Carrying a lower bound's operators from one molecule to another: 6 electrons in 5 orbitals of uracil with its C3–H9 bond stretched to 2.40 Å

Uracil (C₄H₄N₂O₂, SMILES O=c1cc[nH]c(=O)[nH]1, with its heavy atoms numbered from the left), with its C3–H9 bond stretched from 1.08 to 2.40 Å. Bond lengths in Å: C3–C4 1.34. We keep 6 electrons in 5 atom-centred combinations of RHF/6-31G orbitals, and freeze the other 52. They are 1 = sp(C3→H9), 2 = s(H9), 3 = p(N5), 4 = p(C3), 5 = p(C4).

Let a_p and b_p remove an up and a down electron from orbital p, and E_pq = a_p†a_q + b_p†b_q. Then H = Σ h_pq E_pq + ½ Σ (pq|rs) (E_pq E_rs − δ_qr E_ps) is defined by these rounded integrals, with h_pq = h_qp and (pq|rs) = (qp|rs) = (rs|pq). Any others are set to zero. That can drop small repulsion integrals. With that and the rounding, this H is only a model of the active space. Energies are in millihartree.
h11 = −1995, h22 = −1370, h33 = −1921, h44 = −1922, h55 = −1829, h12 = −46, h34 = −9, h35 = −122, h45 = −130
(11|11) = 646, (11|22) = 274, (11|33) = 192, (11|44) = 529, (11|55) = 301, (22|22) = 620, (22|33) = 117, (22|44) = 218, (22|55) = 163, (33|33) = 644, (33|44) = 209, (33|55) = 320, (44|44) = 585, (44|55) = 324, (55|55) = 619
(12|12) = 7, (14|14) = 46, (15|15) = 2, (35|35) = 3, (45|45) = 5
(11|12) = −15, (11|34) = 11, (11|35) = −5, (11|45) = −14, (22|12) = −14, (22|34) = 2, (22|35) = −2, (22|45) = −2, (33|12) = −4, (33|34) = 13, (33|35) = −2, (33|45) = −6, (44|12) = −17, (44|34) = 12, (44|35) = −5, (44|45) = −11, (55|12) = −6, (55|34) = 6, (55|35) = −3, (55|45) = −16
(14|15) = −4

E₀ is the lowest energy of this finite-basis H for 6 electrons with total spin 0. ⟨H⟩ is linear in the moments γ_pq = ⟨E_pq⟩ and Γ(pq|rs) = ⟨E_pq E_rs⟩ − δ_qr γ_ps, the spin-free one- and two-electron reduced density matrices (RDMs). As H is real, we can take the state to be real, with γ_pq = γ_qp and Γ(pq|rs) = Γ(rs|pq) = Γ(qp|sr). Minimizing ⟨H⟩ over all values of the moments that meet a chosen set of necessary conditions is a semidefinite program, and gives a lower bound (the variational 2-RDM method, or bootstrap).

Our operators are the excitations E_pq, the triplet excitations M_pq = √6 b_p†a_q, the singlet pairs S_pq = b_q a_p + b_p a_q, the triplet pairs T_pq = √6 a_q a_p, the hole pairs S† and T†, and c_p = √2 a_p and c†. The square roots only clear fractions. Averaging a state over all directions of its spin leaves γ and Γ unchanged, so we always do so, for trial states too. Then γ and Γ determine the averages of our operators' products. Normal ordering gives
⟨E_pq†E_rs⟩ = δ_pr γ_qs + Γ(qp|rs)
⟨M_pq†M_rs⟩ = 3δ_pr γ_qs − Γ(qp|rs) − 2Γ(qs|rp)
⟨S_pq†S_rs⟩ = Γ(pr|qs) + Γ(ps|qr)
⟨T_pq†T_rs⟩ = Γ(pr|qs) − Γ(ps|qr)
For holes, add 2δ_pq w_rs + 2δ_rs w_pq − δ_ps w_rq − δ_rq w_ps to each Γ(pq|rs), where w = δ − γ.

The N-representability conditions that we impose are:
- Sum rules, two for the number of electrons and one for the total spin: Σ γ_pp = 6, Σ_r Γ(pq|rr) = 5γ_pq and Σ_r Γ(pr|rq) = −γ_pq.
- Box bounds: 0 ≤ γ_pp ≤ 2, 0 ≤ Γ(pp|qq) ≤ 4, and any other γ is within ±1 and Γ within ±2.
- ⟨A†A⟩ ≥ 0 for each single operator A above.
- The square O†O has ⟨O†O⟩ ≥ 0 for every real combination O of the operators in a chosen basis, so that their moment matrix ⟨A†B⟩ is positive semidefinite. It has a block for each type of operator, and the constant 1 counts as type E. Complete blocks give the P (S, T), Q (S†, T†) and G (E, M) conditions.

This H is small enough to diagonalize, so we do that first. To make a trial state, we take the main kets of the exact lowest state, and optimize and round their amplitudes. This trial state, which we don't normalize, gives an upper bound. In its kets, pq creates the singlet pair a_p†b_q† + a_q†b_p†, and pp creates a_p†b_p†.
ψ = 50|12 33 45⟩ + 41|12 33 44⟩ + 26|12 33 55⟩ + 22|11 33 45⟩ + 20|22 33 44⟩ − 18|12 34 55⟩ + 18|22 33 45⟩ + 17|11 33 44⟩ + 17|12 35 44⟩ + 14|11 33 55⟩ + 9|22 35 44⟩ + 8|22 33 55⟩ − 7|11 34 55⟩ + 7|11 35 44⟩ − 7|22 34 55⟩ + 6|14 25 33⟩ + 4|12 44 55⟩ − 2|14 23 55⟩ + 2|22 44 55⟩
Its energy is U ≈ −7227.975, and its correlation energy, counted from the determinant of its most occupied natural orbitals, is 97. The orbitals hold 1.01, 0.99, 1.85, 1.20 and 0.95 electrons. By the gap we mean U minus the lower bound, and by a gain or loss a rise or fall of the lower bound. We also solve with complete blocks beforehand, and use that bound and E₀ to judge our progress and decide when to stop.

We start from 10 operators, and add 34 by a quick search that, after each solve, takes the candidate with the highest estimated gain per operator. That gives this basis:
Complete blocks: T†
Block E: E11, E12, E22, E32, E42, E43, E44, E45, E53
Block M: M14, M21, M22, M24, M25, M31, M32, M51, M52
Block S: S11, S12, S22, S35, S44, S45, S55
Block S†: all but S13†, S14†, S15†, S23†, S24† and S25†
The bound is then −7274.9.

At each step we look for single operators or small groups that would rule out the current minimizer, and shortlist them, mainly by cheap estimates that use ψ. We try each candidate by solving again, and keep the one that raises the bound most per operator. Those that we show or work through are picked afterwards: the winner, and a sample that favours large gains and violations. Choices are made before rounding, and ties or very near ties are broken arbitrarily. Gains, losses and computed bounds follow from the rounded gaps, so a very small gain or loss shows as zero. Moments, matrix entries, weights and other diagnostics are each rounded from unrounded values, so they can disagree in the last digits, or show as zero when small. Numbers are computed in floating point unless they are called proved. Proved bounds are rounded outwards, and the windows between them come from the printed numbers, as do percentages. By the minimizer we mean the optimal moments, taken near their analytic centre if they aren't unique.

In tables, O combines the new operators, and perhaps some already in the basis, so that its square has a negative average at the minimizer.

Steps 1 to 3, showing only what we keep:
step | gap | add | O | ⟨O†O⟩ | in ψ | gain
1 | 46.9 | E21 | E22 − 0.5 E11 − 0.4 E21 − 0.4 E44 + 0.3 E12 | −0.21 | 0.053 | 9.7
2 | 37.2 | E55 | E44 − 0.8 E45 − 0.4 E55 + 0.3 E43 | −0.10 | 0.092 | 5.2
3 | 32.0 | E54 | E54 − E55 + 0.8 E44 − 0.6 E21 − 0.5 E12 | −0.59 | 0.81 | 7.5

The dual solution is a certificate: it writes ⟨H⟩ as the bound plus nonnegative terms, such as weighted squares. A term's slack is its value in ψ, so the slacks add up to the gap and show where the bound, or ψ, falls short. In a tight certificate, an operator's square can therefore have a large weight only if the operator nearly annihilates ψ. A certificate's split into squares isn't unique, so squares that we quote in different places can come from different splits. If a square averages to −v at the minimizer, forcing it up to zero should raise the bound by about kv²/2, where k is its stiffness. A new operator often gains more than that, since it allows other squares too. One extra solve gives the stiffness of every square: 1/k = gᵀ(∇²Φ)⁻¹g, where g is the gradient of that average with respect to the independent moments, and Φ = −μ Σ log det is the interior-point solver's barrier, summed over the blocks and scalar inequalities, at the central path's point with μ = gap/200.

Step 4. The gap is 24.54. We try 32 candidates, and show 6.
Terms with most slack, taking at most one from each block: the square of S14† with weight 43 has 12.
The off-diagonal moments that lower the minimizer's energy most, relative to ψ, are Γ(14|41) = −0.93 (−0.69 in ψ; coefficient 46 in ⟨H⟩, counting every term with this moment), γ35 = 0.43 (0.39 in ψ; coefficient −244 in ⟨H⟩) and Γ(14|14) = −0.05 (0.00 in ψ; coefficient 46 in ⟨H⟩).
add | lowest eigenvector of the enlarged matrix | eigenvalue −v | eigenvector's square in ψ | k | kv²/2 | gain
E34 | 0.7 E34 + 0.4 E55 − 0.3 E11 + 0.2 E12 + … | −0.15 | 0.072 | 110 | 1.2 | 4.11
E35 | 0.7 E35 − 0.5 E44 − 0.3 E55 + 0.3 E11 + … | −0.14 | 0.036 | 450 | 4.4 | 5.55
M12, M45 | 0.7 M12 + 0.6 M45 − 0.3 M21 + 0.3 M22 | −0.78 | 0.27 | 2.6 | 0.79 | 0.45
M54 | 0.8 M21 + 0.5 M54 − 0.3 M22 | −0.61 | 0.32 | 4.4 | 0.82 | 0.58
S34 | 0.5 S45 − 0.4 S44 − 0.4 S34 − 0.4 S55 + … | −0.12 | 0.069 | 220 | 1.6 | 2.58
S13†, S14† | 0.8 S14† − 0.6 S13† | −0.19 | 0.085 | 91 | 1.6 | 3.31
We keep E35, which moves an electron from p(C4) to p(N5). To see why E35 and E45 go together, note that E35|12 35 44⟩ = E45|12 33 45⟩. These kets have amplitudes 17 and 50 in ψ, so they cancel in E35 − 0.34 E45. Its square averages to 0.021 in ψ, against 0.22 for E35 alone. The new certificate has E35 in the square of E35 − 0.35 E55 − 0.23 E45 + 0.2 E54 + …, with weight 85.

Steps 5 to 14, showing only what we keep:
step | gap | add | O | ⟨O†O⟩ | in ψ | gain
5 | 18.99 | E52 | E52 + 0.6 E42 | −0.18 | 0.091 | 1.28
6 | 17.71 | S14†, S15† | S14† + 0.4 S15† | −0.21 | 0.068 | 7.46
7 | 10.25 | E34 | E34 + 0.4 E22 − 0.4 E45 + 0.3 E12 + 0.3 E43 + 0.2 E21 | −0.052 | 0.19 | 0.65
8 | 9.60 | M54 | M21 − 0.4 M22 + 0.4 M54 | −0.36 | 0.20 | 0.59
9 | 9.01 | S13† | S13† − 0.9 S14† | −0.050 | 0.047 | 0.28
10 | 8.73 | 1 | (no short one found with round coefficients and a sizeable violation) | – | – | 0.43
11 | 8.30 | E41 | E41 + 0.8 E52 | −0.066 | 0.11 | 0.24
12 | 8.06 | M44 | M54 + 0.9 M44 + 0.6 M21 | −0.18 | 0.14 | 0.76
13 | 7.30 | M12 | M12 − M54 − 0.6 M44 | −1.4 | 0.54 | 0.46
14 | 6.84 | S24† | S14† + 0.3 S15† + 0.3 S24† | −0.023 | 0.051 | 0.49

With 15 operators added, the gap is 6.35. We stop here, and accept this gap against the 3.17 that complete blocks would leave. We try removing each operator in turn, and drop M14, M24, M25, M51, T12†, T14†, T24† and T25†, which add little. The gap is then 6.50.

The sum-of-squares certificate for the conditions that we chose, rounded to rational numbers and verified in exact arithmetic, proves E₀ ≥ −7234.48. These are some of its main squares:
weight | operator | slack
175 | E22 + 0.35 E35 − 0.22 E55 − 1.12 + … | 0.5
127 | E44 + 0.93 E11 − 0.48 E45 − 2 + … | 0.6
116 | E55 + 0.73 E35 − 0.32 E54 − 1.4 + … | 0.2
38 | S44† + 0.83 S45† + 0.33 S55† + 0.24 S11† + … | 0.2
The operator E44 − 1.2 E45 takes an electron from the antibonding combination of p(C3) and p(C4), φ4 − 1.2φ5 (where φ_p is orbital p), which holds only 0.21 electrons. So its square averages to only 0.32 in ψ, against 1.8 for E44 alone.
The operator E55 − 0.9 E54 takes an electron from the antibonding combination of p(C4) and p(C3), φ5 − 0.9φ4, which holds only 0.21 electrons. So its square averages to only 0.33 in ψ, against 1.3 for E55 alone.
The operator S45† + 0.9 S55† puts an electron into the bonding combination of p(C3) and p(C4), φ4 + 0.9φ5, which already holds 1.94 electrons. So its square averages to only 0.052 in ψ, against 1.1 for S45† alone.

With the trial state, we have proved −7234.48 ≤ E₀ ≤ −7227.97, a window of 6.51, or 6.7% of ψ's correlation energy. Our earlier diagonalization gave E₀ ≈ −7228.46, so the lower bound is off by 6.02 and the upper by 0.49.

The next molecule: Diaminocarbene (CH₄N₂, SMILES N[C]N, with its heavy atoms numbered from the left), with the three bonds at N3 each 40° out of plane. Bond lengths in Å: N1–C 1.33; N3–H6 1.02. We keep 6 electrons in 5 atom-centred combinations of RHF/6-31G* orbitals, and freeze the other 18. They are 1 = sp(N3→H6), 2 = s(H6), 3 = p(N1), 4 = sp(N3), 5 = p(C). We choose molecules whose active orbitals, when localized, have the same pattern of σ and π bonds, if any. We number each one's orbitals to match the last as well as we can, by their integrals and mean-field density, and carry each operator over by those numbers. H now has these integrals:
h11 = −2869, h22 = −2179, h33 = −1955, h44 = −2750, h55 = −1840, h12 = −412, h13 = 5, h14 = −155, h15 = −47, h23 = −24, h24 = −55, h25 = −54, h34 = 9, h35 = −126, h45 = 97
(11|11) = 883, (11|22) = 506, (11|33) = 235, (11|44) = 662, (11|55) = 350, (22|22) = 814, (22|33) = 252, (22|44) = 366, (22|55) = 303, (33|33) = 683, (33|44) = 210, (33|55) = 342, (44|44) = 766, (44|55) = 310, (55|55) = 631
(12|12) = 17, (14|14) = 71, (15|15) = 4, (24|24) = 10, (25|25) = 2, (35|35) = 6, (45|45) = 4
(11|13) = 7, (11|14) = 52, (11|15) = −10, (11|23) = −3, (11|24) = 2, (11|25) = 3, (11|34) = −5, (11|35) = −6, (11|45) = 2, (22|12) = 37, (22|14) = 33, (22|15) = −5, (22|23) = −3, (22|24) = −47, (22|25) = 8, (22|34) = −2, (22|45) = −7, (33|12) = 3, (33|13) = 7, (33|23) = −3, (33|24) = −6, (33|25) = 4, (33|34) = −3, (33|35) = −8, (33|45) = 5, (44|12) = −25, (44|13) = 3, (44|14) = 12, (44|23) = −2, (44|24) = 26, (44|34) = −6, (44|35) = −5, (44|45) = 12, (55|14) = −16, (55|15) = 4, (55|23) = 2, (55|24) = −4, (55|25) = −4, (55|35) = −10, (55|45) = 7
(12|14) = 10, (12|24) = −5, (12|45) = −2, (14|15) = −3, (14|24) = −11, (14|45) = 2, (24|25) = −2

As before, we first diagonalize H, solve with complete blocks, and make a trial state:
ψ = 100|11 33 44⟩ + 98|12 33 44⟩ + 64|22 33 44⟩ + 50|12 35 44⟩ + 49|11 35 44⟩ + 33|22 35 44⟩ − 30|11 33 45⟩ − 25|12 33 45⟩ + 19|15 33 44⟩ + 16|25 33 44⟩ − 14|22 33 45⟩ + 13|11 34 55⟩ + 13|11 44 55⟩ + 13|12 44 55⟩ + 11|12 34 55⟩ − 9|13 44 55⟩ + 9|22 44 55⟩ − 8|23 44 55⟩ + 7|11 23 44⟩ − 6|13 22 44⟩ + 6|22 34 55⟩ + 5|11 33 55⟩ − 5|14 22 33⟩ − 4|11 22 33⟩ + 4|14 33 55⟩ + 3|12 33 55⟩ + 3|24 33 55⟩ − 2|11 22 35⟩ − 2|11 23 45⟩ + 2|11 24 33⟩ + 2|11 25 44⟩ + 2|13 22 45⟩ − 2|14 22 35⟩ − 2|15 22 44⟩
Its energy is U ≈ −9650.309, and its correlation energy, counted from the determinant of its most occupied natural orbitals, is 27. The orbitals hold 1.17, 0.81, 1.66, 1.90 and 0.46 electrons.

With the same 51 operators, the bound is −9764.3 and the gap is 114.0. This is what removing some of them would lose, for the last H and for this one:
operator | loss before | loss now
E12 | 14.52 | 33.6
E35 | 2.30 | 14.7
E54 | 2.79 | 1.9
E55 | 5.74 | 6.6
M32 | 0.33 | 3.4
M44 | 1.48 | 2.7
M52 | 0.30 | 7.0
S12 | 1.35 | 3.5
S11† | 7.20 | 55.9
S22† | 0.18 | 33.0

Step 1. The gap is 114.0. We try 44 candidates, and show 12.
(a) The minimizer has γ15 = 0.99 (0.14 in ψ; coefficient −94 in ⟨H⟩), γ11 = 1.10, γ55 = 0.45, Γ(11|22) = 0.69, Γ(12|21) = 0.59, Γ(12|25) = −0.17, Γ(15|22) = −0.19, Γ(22|55) = 0.44 and Γ(25|52) = −0.22. For O = M25 − 0.9 M21,
⟨O†O⟩ = [3γ55 − 2Γ(22|55) − Γ(25|52)] + 0.81[3γ11 − 2Γ(11|22) − Γ(12|21)] − 1.8[3γ15 − Γ(12|25) − 2Γ(15|22)] = 0.69 + 1.08 − 6.34 = −4.57, against 1.9 in ψ.
Adding M25 would give the enlarged matrix the lowest eigenvalue −2.8, whose eigenvector's square has stiffness 19, which suggests a gain of 74. It gains 71.9.
(b) The minimizer has Γ(11|15) = 0.99 (0.07 in ψ; coefficient −20 in ⟨H⟩), Γ(11|11) = 0.48, Γ(11|55) = 0.48 and Γ(15|51) = −0.25. For O = S15 − 0.8 S11,
⟨O†O⟩ = [Γ(11|55) + Γ(15|51)] + 1.28Γ(11|11) − 3.2Γ(11|15) = 0.23 + 0.61 − 3.17 = −2.33, against 0.81 in ψ.
Adding S15 would give eigenvalue −1.8 and stiffness 72, so we expect 117, except that a gain can't exceed the gap. It gains 78.5.
Gains from other candidates: E13 → 44.3; E15 → 85.8; E23 → 5.3; E51 → 79.1; S24 → 2.3; S25† → 90.6; T13 and T35 → 60.2; T12† → 52.3; T24† → 2.2; c1†, c2† and c5† → 67.6.
We keep S25†, which puts a singlet pair into s(H6) and p(C). The operator S25† + 1.2 S15† puts an electron into the bonding combination of s(H6) and sp(N3→H6), φ2 + 1.2φ1, which already holds 1.95 electrons. So its square averages to only 0.14 in ψ, against 0.92 for S25† alone. The new certificate has S25† in the square of S12† + 0.91 S22† + 0.87 S25† + 0.85 S15† + …, with weight 53, and its cross terms with S25† supply all of the coefficient −94 of γ15 in ⟨H⟩.

Step 2. The gap is 23.37. We try 45 candidates, and show 11.
Terms with most slack: the square of S15† − 0.83 S44† + 0.62 S24† + 0.58 S25† + … with weight 35 has 6; the square of E11 + 0.9 E44 + 0.71 E55 − 2.89 + … with weight 119 has 3.5; the square of M31 − 0.97 M32 − 0.4 M12 − 0.32 M22 + … with weight 36 has 1.5.
(a) The minimizer has γ13 = −0.25 (−0.12 in ψ; coefficient 10 in ⟨H⟩). For A = T12† and B = T23†,
⟨A†A⟩ = 6 − 3γ11 − 3γ22 + Γ(11|22) − Γ(12|21) = 0.05
⟨A†B⟩ = 3γ13 + Γ(12|23) − Γ(13|22) = −0.56, ⟨B†B⟩ = 6 − 3γ22 − 3γ33 + Γ(22|33) − Γ(23|32) = 0.56
So O = A + 0.6B has ⟨O†O⟩ = −0.42, against 0.037 in ψ.
Adding T12† would give eigenvalue −0.36 and stiffness 1.6, so we expect 0.10. It gains 6.72.
(b) The minimizer has Γ(11|15) = 0.317 (0.07 in ψ; coefficient −20 in ⟨H⟩), Γ(11|11) = 0.53, Γ(11|55) = 0.556 and Γ(15|51) = −0.242. For O = S15 − 0.6 S11,
⟨O†O⟩ = [Γ(11|55) + Γ(15|51)] + 0.72Γ(11|11) − 2.4Γ(11|15) = 0.314 + 0.382 − 0.761 = −0.065, against 0.53 in ψ.
Adding S15 would give eigenvalue −0.36 and stiffness 88, so we expect 5.7. It gains 6.72.
(c) The minimizer has γ15 = 0.35 (0.14 in ψ; coefficient −94 in ⟨H⟩) and Γ(15|52) = −0.11 (−0.20 in ψ; coefficient 0 in ⟨H⟩). For A = E51, B = E52, C = E55 and D = E53,
⟨A†A⟩ = γ11 + Γ(15|51) = 0.91
⟨A†B⟩ = γ12 + Γ(15|52) = 0.80, ⟨B†B⟩ = γ22 + Γ(25|52) = 0.64
⟨A†C⟩ = γ15 + Γ(15|55) = 0.44, ⟨B†C⟩ = γ25 + Γ(25|55) = 0.10, ⟨C†C⟩ = γ55 + Γ(55|55) = 0.54
⟨A†D⟩ = γ13 + Γ(15|53) = 0.10, ⟨B†D⟩ = γ23 + Γ(25|53) = 0.14, ⟨C†D⟩ = γ35 + Γ(35|55) = 0.84, ⟨D†D⟩ = γ33 + Γ(35|53) = 1.84
So O = A − 0.9B − 0.9C + 0.4D has ⟨O†O⟩ = −0.54, against 0.13 in ψ.
Adding E51 would give eigenvalue −0.33 and stiffness 7.9, so we expect 0.43. It gains 11.28.
Gains from other candidates: M11 → 5.86; M25 → 3.36; M53 → 0.66; M55 → 2.25; T13, T34 and T35 → 8.92; T14† → 0.89; T24† → 0.58; T25† → 3.75.
We keep E51, which moves an electron from sp(N3→H6) to p(C). The operator E51 − 1.2 E52 takes an electron from the antibonding combination of sp(N3→H6) and s(H6), φ1 − 1.2φ2, which holds only 0.03 electrons. So its square averages to only 0.050 in ψ, against 0.92 for E51 alone. The new certificate has E51 in the square of E22 + 0.84 E41 − 0.83 E52 + 0.69 E51 − 2.82 + …, with weight 35.

Step 3. The gap is 12.09. We try 44 candidates, and show 15.
Terms with most slack: the square of E22 + 0.66 E41 + 0.63 E12 − 0.9 + … with weight 119 has 2.8; the square of S44† + 0.45 S12† + 0.42 S22† − 0.39 S15† + … with weight 59 has 1.8.
(a) The minimizer has Γ(14|42) = −0.882 (−0.901 in ψ; coefficient −22 in ⟨H⟩) and Γ(22|24) = 0.07 (0.04 in ψ; coefficient −94 in ⟨H⟩). For A = E42, B = E41, C = E22 and D = E24,
⟨A†A⟩ = γ22 + Γ(24|42) = 0.0464
⟨A†B⟩ = γ12 + Γ(14|42) = 0.0526, ⟨B†B⟩ = γ11 + Γ(14|41) = 0.088
⟨A†C⟩ = Γ(22|24) = 0.072, ⟨B†C⟩ = Γ(14|22) = −0.057, ⟨C†C⟩ = γ22 + Γ(22|22) = 1.05
⟨A†D⟩ = Γ(24|24) = −0.053, ⟨B†D⟩ = Γ(14|24) = 0.056, ⟨C†D⟩ = γ24 + Γ(22|24) = 0.18, ⟨D†D⟩ = γ44 + Γ(24|42) = 1.11
So O = A − 0.7B − 0.1C + 0.1D has ⟨O†O⟩ = −0.0069, against 0.0087 in ψ.
Adding E24 would give eigenvalue −0.017 and stiffness 150, so we expect 0.02. It gains 2.32.
(b) The minimizer has Γ(13|42) = 0 (−0.08 in ψ; coefficient 0 in ⟨H⟩). For A = S14† and B = S23†,
⟨A†A⟩ = 2 − γ11 − γ44 + Γ(11|44) + Γ(14|41) = 0.04
⟨A†B⟩ = Γ(12|43) + Γ(13|42) = 0.146, ⟨B†B⟩ = 2 − γ22 − γ33 + Γ(22|33) + Γ(23|32) = 0.15
So O = A − 0.7B has ⟨O†O⟩ = −0.091, against 0.037 in ψ.
Adding S23† would give eigenvalue −0.11 and stiffness 0.039, so we expect less than 0.01. It gains 1.69.
(c) The minimizer has γ13 = −0.17 (−0.12 in ψ; coefficient 10 in ⟨H⟩). For A = T12† and B = T23†,
⟨A†A⟩ = 6 − 3γ11 − 3γ22 + Γ(11|22) − Γ(12|21) = 0.07
⟨A†B⟩ = 3γ13 + Γ(12|23) − Γ(13|22) = −0.31, ⟨B†B⟩ = 6 − 3γ22 − 3γ33 + Γ(22|33) − Γ(23|32) = 0.60
So O = A + 0.5B has ⟨O†O⟩ = −0.090, against 0.016 in ψ.
Adding T12† would give eigenvalue −0.10 and stiffness 0.035, so we expect less than 0.01. It gains 1.86.
Gains from other candidates: E15 → 1.43; M11 → 1.27; M14, M23 and M25 → 1.86; M33 → 0.21; M34 → 0.01; M45 → 0.04; M55 → 0.20; S13, S15 and S24 → 2.64; S14 → 0.23; S15 → 1.05; S34 → 0.10; T25† → 0.26.
We keep E24, which moves an electron from sp(N3) to s(H6).

Step 4. The gap is 9.77. We try 41 candidates.
Off the diagonal, the energy is lowered most by γ45 = −0.400 (−0.384 in ψ; coefficient 194 in ⟨H⟩), γ24 = 0.088 (0.066 in ψ; coefficient −110 in ⟨H⟩), γ15 = 0.158 (0.137 in ψ; coefficient −94 in ⟨H⟩) and γ25 = 0.158 (0.146 in ψ; coefficient −108 in ⟨H⟩).
As a check, we then solve for each operator not yet in block E, with these gains: E13 → 0.59; E14 → 0.54; E15 → 1.42; E23 → 0.75; E25 → 0.71; E31 → 1.01; E33 → 0.00.
And for each not yet in block M: M11 → 0.98; M13 → 0.11; M14 → 0.09; M15 → 0.41; M23 → 0.34; M24 → 0.07; M25 → 0.52; M33 → 0.17; M34 → 0.00; M35 → 0.34; M41 → 0.20; M42 → 0.76; M43 → 0.17; M45 → 0.05; M51 → 0.26; M53 → 0.25; M55 → 0.17.
And for each not yet in block S: S13 → 0.35; S14 → 0.05; S15 → 0.76; S23 → 0.32; S24 → 0.11; S25 → 0.33; S33 → 0.25; S34 → 0.07.
And for each not yet in block S†: S23† → 1.36.
And for each not yet in block T†: T12† → 1.47; T14† → 0.02; T24† → 0.20; T25† → 0.17.
The best of these is also the best of our candidates. We keep T12†, which puts a triplet pair into sp(N3→H6) and s(H6). Note that T12†|15 33 44⟩ = −T15†|12 33 44⟩. These kets have amplitudes 19 and 98 in ψ, so they cancel in T12† + 0.19 T15†. Its square averages to 0.0032 in ψ, against 0.081 for T12† alone. The new certificate has T12† in the square of T12† + 0.13 T23† − 0.1 T13† + 0.1 T15† + …, with weight 80, and its cross terms with T12† supply −46 of the coefficient −108 of γ25 in ⟨H⟩.

Steps 5 to 9, showing only what we keep:
step | gap | add | O | ⟨O†O⟩ | in ψ | gain
5 | 8.30 | T25† | T12† − 0.2 T25† | −0.023 | 0.0045 | 1.75
6 | 6.55 | S13 | S55 − 0.3 S35 + 0.2 S45 − 0.1 S13 | −0.012 | 0.0077 | 0.78
7 | 5.77 | S23† | S14† − 0.7 S23† | −0.11 | 0.037 | 0.63
8 | 5.14 | E25 | E22 − 0.8 E11 + 0.8 E12 − 0.6 E21 − 0.3 E25 − 0.1 E24 | −0.0082 | 0.025 | 0.49
9 | 4.65 | E15 | E15 + 0.7 E25 + 0.7 E45 | −0.016 | 0.016 | 0.43

With 9 operators added, the gap is 4.22. We stop here, and accept this gap against the 2.040 that complete blocks would leave. We try removing each operator in turn, and drop M21, M32, M44, M54 and T13†, which add little. The gap is then 4.33.

The sum-of-squares certificate for the conditions that we chose, rounded to rational numbers and verified in exact arithmetic, proves E₀ ≥ −9654.65. These are some of its main squares:
weight | operator | slack
250 | E22 + 0.53 E12 + 0.36 E35 − 1.45 + … | 0.33
220 | E11 + 0.65 E44 − 0.5 E12 − 2.53 + … | 0.45
101 | E55 + 0.72 E35 − 0.51 E45 − 1.41 + … | 0.29
43 | S12 − 0.65 S11 − 0.53 S22 − 0.04 S13 + … | 0.20

With the trial state, we have proved −9654.65 ≤ E₀ ≤ −9650.30, a window of 4.35, or 16% of ψ's correlation energy. Our earlier diagonalization gave E₀ ≈ −9651.39, so the lower bound is off by 3.26 and the upper by 1.09.

The next molecule: The molecule C₂H₄N₂ (SMILES C=NN=C, with its heavy atoms numbered from the left), turned about its N2–N3 bond so that the dihedral C1–N2–N3–C4 is 60° (from 102°). Bond lengths in Å: C1–N2 1.26; N2–N3 1.27. We keep 6 electrons in 5 atom-centred combinations of RHF/6-31G orbitals, and freeze the other 24. They are 1 = sp(N3→N2), 2 = sp(N2→N3), 3 = p(C1), 4 = sp(N3), 5 = p(N2). H now has these integrals:
h11 = −3214, h22 = −3093, h33 = −1741, h44 = −2840, h55 = −2677, h12 = −669, h13 = −6, h14 = −184, h15 = 31, h23 = 5, h24 = −39, h25 = 27, h34 = 7, h35 = −124, h45 = 94
(11|11) = 981, (11|22) = 598, (11|33) = 250, (11|44) = 674, (11|55) = 445, (22|22) = 980, (22|33) = 335, (22|44) = 410, (22|55) = 739, (33|33) = 597, (33|44) = 208, (33|55) = 351, (44|44) = 777, (44|55) = 337, (55|55) = 742
(12|12) = 16, (14|14) = 57, (15|15) = 3, (23|23) = 2, (24|24) = 7, (25|25) = 79, (35|35) = 6, (45|45) = 2
(11|12) = 15, (11|13) = 2, (11|14) = 31, (11|15) = −3, (11|25) = −5, (11|34) = −9, (11|35) = −9, (22|12) = 15, (22|13) = 2, (22|14) = 27, (22|24) = −40, (22|25) = −3, (22|34) = −5, (22|35) = −25, (33|12) = −2, (33|14) = 4, (33|24) = −11, (33|34) = −6, (33|35) = −10, (33|45) = 3, (44|12) = −10, (44|13) = −2, (44|14) = 33, (44|15) = −4, (44|23) = 2, (44|24) = 24, (44|25) = −14, (44|34) = −5, (44|35) = −5, (44|45) = 5, (55|12) = −3, (55|14) = 21, (55|24) = −28, (55|25) = −4, (55|34) = −4, (55|35) = −17, (55|45) = 6
(12|14) = 4, (12|24) = −2, (12|45) = −3, (13|14) = −2, (13|25) = 2, (14|15) = −4, (14|24) = −3, (14|25) = −13, (15|25) = 4, (23|25) = −7, (24|25) = −4, (25|45) = −5

As before, we first diagonalize H, solve with complete blocks, and make a trial state:
ψ = 100|12 35 44⟩ + 86|22 35 44⟩ + 83|11 35 44⟩ + 69|12 44 55⟩ + 63|11 44 55⟩ + 60|12 33 44⟩ + 59|22 33 44⟩ + 56|22 44 55⟩ + 47|11 33 44⟩ + 31|11 34 55⟩ + 28|12 34 55⟩ − 20|11 33 45⟩ − 20|12 33 45⟩ + 19|22 34 55⟩ − 15|22 33 45⟩ + 5|11 33 55⟩ + 4|13 25 44⟩ − 4|13 44 55⟩ − 3|11 22 35⟩ + 3|12 33 55⟩ − 3|23 44 55⟩ − 3|33 44 55⟩ − 2|11 22 33⟩ − 2|11 24 33⟩ − 2|14 22 35⟩ − 2|14 22 55⟩ + 2|15 33 44⟩ + 2|22 33 55⟩ + 2|25 33 44⟩ + |11 23 44⟩
Its energy is U ≈ −11192.721, and its correlation energy, counted from the determinant of its most occupied natural orbitals, is 52. The orbitals hold 1.00, 1.00, 0.99, 1.92 and 1.09 electrons.

With the same 55 operators, the bound is −11198.66 and the gap is 5.94. This is what removing some of them would lose, for the last H and for this one:
operator | loss before | loss now
E15 | 0.81 | 0.40
E34 | 0.09 | 0.70
E41 | 1.14 | 2.30
S55 | 0.74 | 2.51
S23† | 0.79 | 1.76
S45† | 0.81 | 0.90

Step 1. The gap is 5.94. We try 25 candidates, and show 9.
Slack in each block or other part of the certificate, leaving out any that rounds to zero: E 2.3, S 0.6, S† 2.3, T† 0.7.
Terms with most slack: the square of S15† + 0.87 S25† + 0.63 S24† − 0.34 S13† + … with weight 86 has 1.2; the square of E55 + 0.86 E22 + 0.62 E11 − 3.49 + … with weight 212 has 1.1; the square of S55 − 0.73 S35 + 0.37 S45 + 0.19 S22 + … with weight 33 has 0.5.
(a) The minimizer has Γ(13|31) = −0.543 (−0.510 in ψ; coefficient 0 in ⟨H⟩) and Γ(13|51) = −0.456 (−0.437 in ψ; coefficient 0 in ⟨H⟩). For A = E31, B = E32 and C = E51,
⟨A†A⟩ = γ11 + Γ(13|31) = 0.4605
⟨A†B⟩ = γ12 + Γ(13|32) = 0.5029, ⟨B†B⟩ = γ22 + Γ(23|32) = 0.557
⟨A†C⟩ = Γ(13|51) = −0.456, ⟨B†C⟩ = Γ(15|32) = −0.464, ⟨C†C⟩ = γ11 + Γ(15|51) = 0.495
So O = A − 0.6B + 0.35C has ⟨O†O⟩ = −0.0061, against 0.012 in ψ.
Adding E31 would give eigenvalue −0.015 and stiffness 970, so we expect 0.11. It gains 0.18.
(b) The minimizer has Γ(13|23) = −0.022 (−0.004 in ψ; coefficient 0 in ⟨H⟩) and Γ(13|13) = 0.006 (−0.004 in ψ; coefficient 0 in ⟨H⟩). For A = S11, B = S33, C = S12 and D = S35,
⟨A†A⟩ = 2Γ(11|11) = 0.85
⟨A†B⟩ = 2Γ(13|13) = 0.012, ⟨B†B⟩ = 2Γ(33|33) = 0.58
⟨A†C⟩ = 2Γ(11|12) = 0.987, ⟨B†C⟩ = 2Γ(13|23) = −0.044, ⟨C†C⟩ = Γ(11|22) + Γ(12|21) = 1.16
⟨A†D⟩ = 2Γ(13|15) = −0.006, ⟨B†D⟩ = 2Γ(33|35) = 0.872, ⟨C†D⟩ = Γ(13|25) + Γ(15|23) = 0.050, ⟨D†D⟩ = Γ(33|55) + Γ(35|53) = 1.36
So O = A − B − 0.9C + 0.7D has ⟨O†O⟩ = −0.14, against 0.063 in ψ.
Adding S33 would give eigenvalue −0.066 and stiffness 12, so we expect 0.03. It gains 0.59.
Gains from other candidates: E14 → 0.23; M21, M33 and M53 → 0.77; M21 and M35 → 0.39; M21 and M53 → 0.40; M43 → 0.02; S23 → 0.02; T24† → 0.06.
We keep S33, which takes a singlet pair from p(C1). Note that S33|12 33 44⟩ = S35|12 35 44⟩. These kets have amplitudes 60 and 100 in ψ, so they cancel in S33 − 0.6 S35. Its square averages to 0.051 in ψ, against 0.60 for S33 alone. The new certificate has S33 in the square of S35 − 0.83 S55 − 0.63 S33 − 0.19 S45 + …, with weight 16.

Step 2. The gap is 5.35. We try 24 candidates, and show 8.
Off the diagonal, the energy is lowered most by Γ(25|52) = −0.60 (−0.55 in ψ; coefficient 79 in ⟨H⟩), Γ(25|25) = −0.014 (−0.004 in ψ; coefficient 79 in ⟨H⟩) and Γ(14|14) = −0.023 (−0.012 in ψ; coefficient 57 in ⟨H⟩).
add | eigenvector | −v | in ψ | k | kv²/2 | gain
E14 | 0.4 E25 − 0.4 E41 + 0.3 E15 + 0.3 E14 + … | −0.0024 | 0.0049 | 45000 | 0.13 | 0.28
E23 | 0.5 E25 + 0.4 E42 − 0.3 E22 − 0.3 E23 + … | −0.0072 | 0.0063 | 1300 | 0.03 | 0.08
E31 | 0.6 E31 − 0.4 E32 − 0.4 E45 − 0.2 E25 + … | −0.011 | 0.0068 | 1300 | 0.08 | 0.23
M21, M35 | 0.8 M22 + 0.5 M12 − 0.4 M21 + 0.1 M35 + … | −0.0077 | 0.0079 | 8600 | 0.25 | 0.28
M33, M34, M35 | 0.6 M35 + 0.6 M12 + 0.4 M22 − 0.4 M33 + … | −0.025 | 0.0080 | 460 | 0.14 | 0.11
S24 | 0.7 S12 − 0.4 S22 − 0.4 S11 + 0.03 S24 + … | −0.00088 | 0.0039 | 81000 | 0.03 | 0.05
S34 | 0.5 S12 − 0.4 S33 + 0.4 S35 + 0.3 S34 + … | −0.013 | 0.0044 | 220 | 0.02 | 0.22
T14† | 0.7 T35† − 0.6 T14† + 0.2 T15† − 0.2 T12† + … | −0.017 | 0.0011 | 420 | 0.06 | 0.13
We keep E14, which moves an electron from sp(N3) to sp(N3→N2).

Step 3. The gap is 5.07. We try 23 candidates, and show 8.
add | eigenvector | −v | in ψ | k | kv²/2 | gain
E13 | 0.5 E42 + 0.5 E25 + 0.4 E13 − 0.3 E41 + … | −0.0093 | 0.0092 | 600 | 0.03 | 0.12
E23 | 0.4 E42 + 0.4 E25 − 0.4 E41 − 0.3 E23 + … | −0.0070 | 0.0061 | 1100 | 0.03 | 0.07
E31 | 0.6 E31 − 0.4 E45 − 0.4 E32 − 0.2 E25 + … | −0.0086 | 0.0063 | 1300 | 0.05 | 0.17
M21, M35 | 0.8 M22 + 0.5 M12 − 0.4 M21 + 0.09 M35 + … | −0.0068 | 0.0075 | 9100 | 0.21 | 0.27
M35, M53, M55 | 0.6 M12 + 0.5 M35 + 0.5 M55 + 0.4 M22 + … | −0.024 | 0.015 | 720 | 0.21 | 0.17
S34 | 0.5 S12 − 0.4 S33 + 0.4 S35 + 0.3 S34 + … | −0.016 | 0.0054 | 170 | 0.02 | 0.24
T14† | 0.7 T35† − 0.6 T14† + 0.2 T15† − 0.08 T12† + … | −0.014 | 0.0012 | 370 | 0.04 | 0.07
T24† | 0.7 T24† − 0.5 T12† − 0.4 T34† + 0.3 T15† + … | −0.0030 | 0.0021 | 7300 | 0.03 | 0.06
We keep S34, which takes a singlet pair from p(C1) and sp(N3). The new certificate has S34 in the square of S35 − 0.81 S33 − 0.71 S55 − 0.37 S45 + 0.3 S34 + …, with weight 15, and its cross terms with S34 supply −3.4 of the coefficient −10 of Γ(35|44) in ⟨H⟩.

With 3 operators added, the gap is 4.83. We stop here, and accept this gap against the 2.371 that complete blocks would leave. We try removing each operator in turn, and drop E32, M12, M22, M31, M52 and S13, which add little. The gap is then 4.90.

The sum-of-squares certificate for the conditions that we chose, rounded to rational numbers and verified in exact arithmetic, proves E₀ ≥ −11197.62. These are some of its main squares:
weight | operator | slack
443 | E11 + 0.56 E44 − 0.44 E12 − 2.43 + … | 0.20
325 | E22 + 0.86 E55 − 0.43 E21 − 2.31 + … | 0.34
159 | S12† + 0.59 S11† + 0.58 S22† + 0.14 S14† + … | 0.10
47 | S12 − 0.62 S11 − 0.55 S22 − 0.12 S55 + … | 0.16

With the trial state, we have proved −11197.62 ≤ E₀ ≤ −11192.72, a window of 4.90, or 9.4% of ψ's correlation energy. Our earlier diagonalization gave E₀ ≈ −11193.44, so the lower bound is off by 4.18 and the upper by 0.72.

Here is a summary, with the gap that each H has if we give it the final basis, or complete blocks:
molecule | gap at first | added | dropped | kept | gap then | with the final basis | with complete blocks
1 | 46.9 | 15 | 8 | 51 | 6.50 | 7.02 | 3.17
2 | 114.0 | 9 | 5 | 55 | 4.33 | 4.33 | 2.040
3 | 5.94 | 3 | 6 | 52 | 4.90 | 4.90 | 2.371